The equation of state of the Hubbard model on a chain with pentagons and four sites per cell

Spin-½ electrons move on an infinite one-dimensional lattice with sites A, B, C and D in each cell. Each cell's bonds, with the far end's cell offset in brackets, are of four types:
  α: A–B
  β: A–C
  γ: B–D, D–B(1)
  δ: B–C(1), C–B(1)
Coordination numbers are 2 for A and D, 5 for B, and 3 for C.

  H = −Σ_bonds t T_ij + Σ_sites U d_i,

with T_ij = Σ_σ (c†_iσ c_jσ + h.c.), n_i = n_i↑ + n_i↓ and d_i = n_i↑ n_i↓. Here t = 1 and U = 1. Let e(n) be the ground-state energy per site at n electrons per site. What do bounds on it prove about the chemical potential, the charge gap at n = 1 and phase separation?

Bounds are rounded outwards (lower ones down, upper ones up), and the lines' intercepts down. Percentages come from the printed numbers.

Lower bounds come from Anderson's argument. In a symmetry-averaged state equivalent terms have equal means, so one cell of H − μ Σ n_i has the same mean as any cluster operator h with the same total coefficient for each type of term. That mean is at least the lowest level of h over all particle numbers, or the sum of these if several clusters share h. The coefficients are optimized on the sites A0 B0 C0 D0 (I) and A0 B0 D0 C1 (II), and then on B0 C0 D0 A1 B1 C1 D1 B2, there with T_ij and S_i·S_j allowed on further pairs (S_i the spin at i), in 21 s a point. Sites are named by position, so B1 is site B of cell 1. Upper bounds are from matrix-product states of bond dimension up to 56. The gap between the two is given relative to the energy that the upper bound gains over uncorrelated sites, filled at random so as to minimize just the on-site terms.

At n = 1, with sites numbered from 1 as listed, the coefficients on four sites, at μ = 0.5, round to
  h on I = −0.28 T_12 − T_13 + d_1 − 0.01 d_2 + 0.98 d_3 − 0.5 n_1 − 0.49 n_3.
  h on II = −0.72 T_12 − 2 T_23 − 2 T_24 + 1.01 d_2 + 0.02 d_4 + d_3 − 0.5 n_2 − 0.01 n_4 − 0.5 n_3.
With 0, 1, 2, … electrons the lowest levels are about 0.00, −1.52, −2.627, −2.629, −2.636, −2.636, −2.636, −1.53, −0.01 on I; 0.00, −3.30, −6.29, −6.430, −6.431, −6.430, −6.29, −3.30, 0.01 on II. The proved minima give e ≥ [−2.6360 − 6.4307 + 0.5 × 4]/4 ≥ −1.767. A separate certificate, not shown, has less rounded coefficients, and its own minima over all particle numbers give −1.766.

The table's other lower bounds, including all those on 8 sites, come from separate certificates that are not shown. Unless stated otherwise, what follows uses the better lower bound in each row. Each certificate holds at every density, as a line of slope μ below e(n).
n | lower bound, 4 sites | lower bound, 8 sites | upper bound | uncorrelated sites | gap | the better bound's line
1/4 | −0.824 | −0.771 | −0.667 | 0 | 16% | −0.321 − 1.802n
1/2 | −1.576 | −1.146 | −1.036 | 0 | 11% | −0.548 − 1.196n
3/4 | −1.773 | −1.356 | −1.179 | 0 | 15% | −1.075 − 0.375n
1 | −1.766 | −1.349 | −1.227 | 0 | 9.9% | −1.707 + 0.358n
5/4 | −1.523 | −1.177 | −1.011 | 0.250 | 13% | −2.544 + 1.093n
3/2 | −1.076 | −0.730 | −0.601 | 0.500 | 12% | −4.71 + 2.653n
7/4 | −0.074 | 0.061 | 0.111 | 0.750 | 7.8% | −6.229 + 3.594n
Exactly, e(0) = 0 and e(2) = 1.

Since e is convex, its slopes on either side of n lie between those of any chords to a lower and a higher density. The best chords give:
  n = 1/4: μ ≥ (−0.771 − 0)/0.25 ≥ −3.09 and μ ≤ (−1.036 + 0.771)/0.25 ≤ −1.06
  n = 1/2: μ ≥ (−1.146 + 0.667)/0.25 ≥ −1.92 and μ ≤ (−1.227 + 1.146)/0.5 ≤ −0.16
  n = 3/4: μ ≥ (−1.356 + 1.036)/0.25 ≥ −1.28 and μ ≤ (−1.227 + 1.356)/0.25 ≤ 0.52
  n = 1: μ ≥ (−1.349 + 1.036)/0.5 ≥ −0.63 and μ ≤ (−1.011 + 1.349)/0.25 ≤ 1.36
  n = 5/4: μ ≥ (−1.177 + 1.227)/0.25 ≥ 0.20 and μ ≤ (−0.601 + 1.177)/0.25 ≤ 2.31
  n = 3/2: μ ≥ (−0.730 + 1.011)/0.25 ≥ 1.12 and μ ≤ (0.111 + 0.730)/0.25 ≤ 3.37
  n = 7/4: μ ≥ (0.061 + 0.601)/0.25 ≥ 2.64 and μ ≤ (1 − 0.061)/0.25 ≤ 3.76
The charge gap at n = 1, the jump of the slope, is at most 1.36 + 0.63 = 1.99. Chords cannot show that it is positive.

If two densities coexist, e is linear between them. That rules out these pairs, and any that enclose them:
  0 and 1/2: mixed with weights 1/2 and 1/2, they have energy at least −0.573, but e(1/4) ≤ −0.667;
  1/4 and 1: mixed with weights 2/3 and 1/3, they have energy at least −0.964, but e(1/2) ≤ −1.036;
  1/2 and 5/4: mixed with weights 1/3 and 2/3, they have energy at least −1.167, but e(1) ≤ −1.227;
  3/4 and 3/2: mixed with weights 2/3 and 1/3, they have energy at least −1.148, but e(1) ≤ −1.227;
  5/4 and 7/4: mixed with weights 1/2 and 1/2, they have energy at least −0.558, but e(3/2) ≤ −0.601;
  3/2 and 2: mixed with weights 1/2 and 1/2, they have energy at least 0.135, but e(7/4) ≤ 0.111.

At a given μ the density minimizes e − μn. A line a + sn and a trial value Φ of e − μn then require a + (s − μ)n ≤ Φ.
  At μ = −0.5 the state with n = 3/4 reaches −0.804, so n ≥ (−0.804 + 0.321)/(−1.802 + 0.5) ≥ 0.37 and n ≤ (−0.804 + 1.707)/(0.358 + 0.5) ≤ 1.06.
  At μ = 0.5 the state with n = 1 reaches −1.727, so n ≥ (−1.727 + 1.075)/(−0.375 − 0.5) ≥ 0.74 and n ≤ (−1.727 + 2.544)/(1.093 − 0.5) ≤ 1.38.
  At μ = 1.5 the state with n = 5/4 reaches −2.886, so n ≥ (−2.886 + 1.707)/(0.358 − 1.5) ≥ 1.03 and n ≤ (−2.886 + 4.710)/(2.653 − 1.5) ≤ 1.59.
  At μ = 2.5 the state with n = 3/2 reaches −4.351, so n ≥ (−4.351 + 2.544)/(1.093 − 2.5) ≥ 1.28 and n ≤ (−4.351 + 6.229)/(3.594 − 2.5) ≤ 1.72.